The Neumann gap of a polyomino of 24 squares

· · · · A B ·
· · C · D E ·
F G H I J K L
M N O P Q · ·
R · S T U V ·
· · · · W X ·

With ∂ψ/∂n = 0 on the boundary of these 24 unit squares, the continuum −∇² has λ₁ = 0. Bound λ₂. Where does the comparison with a graph lose?

Bounds are rounded outwards (lower ones down, upper ones up). Widths come from the printed bounds.

Let m be the mean of ψ on a square. Over adjacent pairs, Σ(m − m′)² ≤ ∫|∇ψ|², and the variance within the squares is at most ∫|∇ψ|²/π². Adding the variances between and within them gives 1/λ₂ ≤ 1/a + 1/π², where a is the gap of the squares' graph Laplacian.

Dropping BE, EK, MN, NO, OP, PQ, ST, TU and WX leaves a tree. Join every pair of squares by its path. By Cauchy–Schwarz, 24/a is at most the largest total length of the paths through one link.

link | smaller side | sizes | each side's summed distances to it | total length
IJ | CFGHIMNOPRST | 12, 12 | 28, 24 | 12×12 + 12×28 + 12×24 = 768
HI | CFGHMNORS | 9, 15 | 16, 39 | 9×15 + 15×16 + 9×39 = 726
GH | FGMNR | 5, 19 | 7, 58 | 5×19 + 19×7 + 5×58 = 518
JQ | QUVWX | 5, 19 | 8, 51 | 5×19 + 19×8 + 5×51 = 502
QU | UVWX | 4, 20 | 4, 70 | 4×20 + 20×4 + 4×70 = 440
DJ | ABDE | 4, 20 | 4, 56 | 4×20 + 20×4 + 4×56 = 384
FG | FMR | 3, 21 | 3, 78 | 3×21 + 21×3 + 3×78 = 360
FM | MR | 2, 22 | 1, 99 | 2×22 + 22×1 + 2×99 = 264
UV | VX | 2, 22 | 1, 91 | 2×22 + 22×1 + 2×91 = 248
AD | AB | 2, 22 | 1, 77 | 2×22 + 22×1 + 2×77 = 220
HO | OS | 2, 22 | 1, 67 | 2×22 + 22×1 + 2×67 = 200
IP | PT | 2, 22 | 1, 61 | 2×22 + 22×1 + 2×61 = 188
JK | KL | 2, 22 | 1, 61 | 2×22 + 22×1 + 2×61 = 188
MR | R | 1, 23 | 0, 121 | 23 + 121 = 144
VX | X | 1, 23 | 0, 113 | 23 + 113 = 136
AB | B | 1, 23 | 0, 99 | 23 + 99 = 122
UW | W | 1, 23 | 0, 93 | 23 + 93 = 116
OS | S | 1, 23 | 0, 89 | 23 + 89 = 112
GN | N | 1, 23 | 0, 83 | 23 + 83 = 106
KL | L | 1, 23 | 0, 83 | 23 + 83 = 106
PT | T | 1, 23 | 0, 83 | 23 + 83 = 106
DE | E | 1, 23 | 0, 79 | 23 + 79 = 102
CH | C | 1, 23 | 0, 69 | 23 + 69 = 92

So a ≥ 1/32 and λ₂ ≥ 0.0311. The full Laplacian has the diagonal (2, 2, 1, 3, 3, 2, 3, 4, 3, 4, 3, 1, 3, 3, 4, 4, 3, 1, 2, 3, 4, 2, 2, 2). With 0.136 taken off it, the pivots are 1.86, 1.33, 0.864, 2.11, 1.18, 1.86, 2.33, 2.28, 2.42, 2.60, 1.07, −0.069, 2.18, 1.62, 2.55, 3.83, 6.01, 0.073, 0.661, 0.138, 2.75, 1.50, 1.41, 0.104. Only L's is negative, so a > 0.136 and λ₂ ≥ 0.134. From above, try a bilinear ψ with these corner values:

  ·   ·   ·   ·  22  22  22   ·
  ·   ·  −9 −10  19  20  21   ·
−19 −17 −11  −6   9  16  19  20
−19 −17 −12  −4   3  10  19  20
−21 −19 −10  −5   0   1   0   ·
−22 −22  −7  −5  −2   0   0   ·
  ·   ·   ·   ·  −1  −1   0   ·

Summed from A to X, ∫|∇ψ|² = (40 + 16 + 66 + 426 + 82 + 24 + 184 + 264 + 814 + 510 + 306 + 6 + 48 + 310 + 264 + 244 + 348 + 34 + 96 + 106 + 28 + 4 + 10 + 4)/6 = 2117/3, ∫ψ² = (15520 + 16264 + 2940 + 9420 + 13036 + 11676 + 7402 + 2580 + 400 + 3504 + 9360 + 13692 + 13020 + 7720 + 2292 + 202 + 606 + 15892 + 1686 + 376 + 16 + 4 + 40 + 4)/36 = 36913/9 and ∫ψ = 7/4. Without its mean, ψ gives λ₂ ≤ 0.173. On triangles of diameter h, Crouzeix–Raviart elements with Liu's correction, and conforming linear ones, give these lower and upper bounds:

h | edges | lower | upper | width/upper | time
1 | 160 | 0.141 | 0.176 | 20% | 10 ms
1/2 | 608 | 0.151 | 0.165 | 8.5% | 20 ms
1/4 | 2368 | 0.1557 | 0.1608 | 3.2% | 50 ms
1/8 | 9344 | 0.1572 | 0.1593 | 1.3% | 0.4 s (also bounding λ₃ to λ₆)

Test each step on an accurate normalized trial state, of energy 0.1583 (uncertified). Its Σ(m − m′)² is 0.136, which is 86% of that energy. Its means carry 98.8% of the norm, and their Rayleigh quotient on the graph is 0.138, against a ≈ 0.136. The largest jumps in m are 0.15 at IJ, 0.13 at HI, 0.11 at DJ and 0.11 at JK.